Young-diagram inequalities for the SU(3) tetramerized chain

For each n ∈ ℤ, the sites aₙ, bₙ, cₙ and dₙ have three states (colours), P swaps two sites, and

H = Σₙ [P(aₙ, bₙ) + P(bₙ, cₙ) + P(cₙ, dₙ) − P(dₙ, aₙ₊₁)].

Bound the ground-state energy per cell, e, in exact rationals.

Bounds and percentage ranges are rounded outwards (lower ends down, upper ends up), but values after ≈ are rounded to the nearest. The gap and percentages come from the printed bounds.

Averaged over n, let x = ⟨P(aₙ, bₙ) + P(cₙ, dₙ)⟩/2, y = ⟨P(bₙ, cₙ)⟩ and z = ⟨P(dₙ, aₙ₊₁)⟩, so that e = 2x + y − z. A block here is two groups of sites, with one coupling inside each and one between them. The sum P(A) of all swaps in a group equals Σ(column − row) over the boxes of its Young diagram, which has at most three rows and is written by row lengths. The swaps across are P(A; B) = P(A ∪ B) − P(A) − P(B), and α⊗β → γ gives the diagrams of A, B and A ∪ B. A block's lowest level, averaged over its images under the lattice's symmetries, is a linear inequality on the means, and a linear program combines these.

Single bonds give x ≥ −1, y ≥ −1 and z ≤ 1, so e ≥ −2 − 1 − 1 = −4. Such blocks of three, four, five or six gain nothing in x, y and z alone.

Bring in the uncoupled p = ⟨P(aₙ, cₙ) + P(bₙ, dₙ)⟩/2, which must cancel in the end:
- 2P(a₁, c₁; b₁) − P(a₁, c₁) is least for [11]⊗[1] → [111], at 2(−3 + 1) − (−1) = −3, tied with [2]⊗[1] → [21], so 2x + 2y − p ≥ −3.
- P(a₁, d₁; b₁, c₁) is least for [11]⊗[2] → [211], at −2 + 1 − 1 = −2, tied with [2]⊗[11] → [211] and [2]⊗[2] → [22], so x + p ≥ −1.
Then e = (1/2)x + (1/2)(2x + 2y − p) + (1/2)(x + p) − z ≥ −1/2 − 3/2 − 1/2 − 1 = −7/2 = −3.5. An optimal point is x = −1, y = −1/2, z = 1, p = 0.

All two-group blocks of up to six among seven consecutive sites (ordered a₁, b₁, c₁, d₁, a₂, …), with 15 unknowns, stay at −7/2. The uncoupled p was picked with hindsight, by trying subsets of the means in this program's certificate.

From above, take products of antisymmetrized blocks. A swap is −1 inside one, and between blocks its mean is the chance of equal colours. Periods of 1, 2 and 3 cells were searched.
- Single sites, repeated every cell: give colour 1 to a₁, d₁, colour 2 to b₁ and colour 3 to c₁. Then x = 0, y = 0 and z = 1, so e ≤ −1.
- Pairs, repeated every two cells: antisymmetrize a₁b₁ in colours {1, 2}, c₁d₁ in colours {1, 3}, a₂b₂ in colours {1, 3} and c₂d₂ in colours {1, 2}. Then x = −1, y = 1/4 and z = 1/2, so e ≤ −9/4 = −2.25.
- Up to three sites, repeated every two cells: antisymmetrize b₁c₁d₁ in a singlet and a₂b₂c₂ in a singlet; give colour 1 to a₁, d₂. Then x = (2×1/3 − 2×1)/4 = −1/3, y = −1 and z = (1/3 + 1)/2 = 2/3, so e ≤ −7/3 ≈ −2.3333.

Numerically, weighted clusters of 9 sites certify e ≥ −3.144 (0.4 s for the best cluster tried), and a matrix-product state of bond dimension 32 certifies e ≤ −3.099 (1 s). The gap between the rational bounds −7/2 and −7/3 is 1.17, about 31% of the best upper bound's depth below the infinite-temperature energy of 2/3. By the numerical bounds, the rational lower bound's own error is 30 to 35% of that gap.

The matrix-product state has x = −0.762, y = −0.771, z = 0.804 and p = −0.140 (uncertified). Its excess over −7/2 is the sum of each inequality's slack times its multiplier:

inequality | slack | multiplier | product
x ≥ −1 | 0.238 | 1/2 | 0.119
2x + 2y − p ≥ −3 | 0.074 | 1/2 | 0.037
x + p ≥ −1 | 0.098 | 1/2 | 0.049
z ≤ 1 | 0.196 | 1 | 0.196

These products, from the rounded means, add up to 0.401.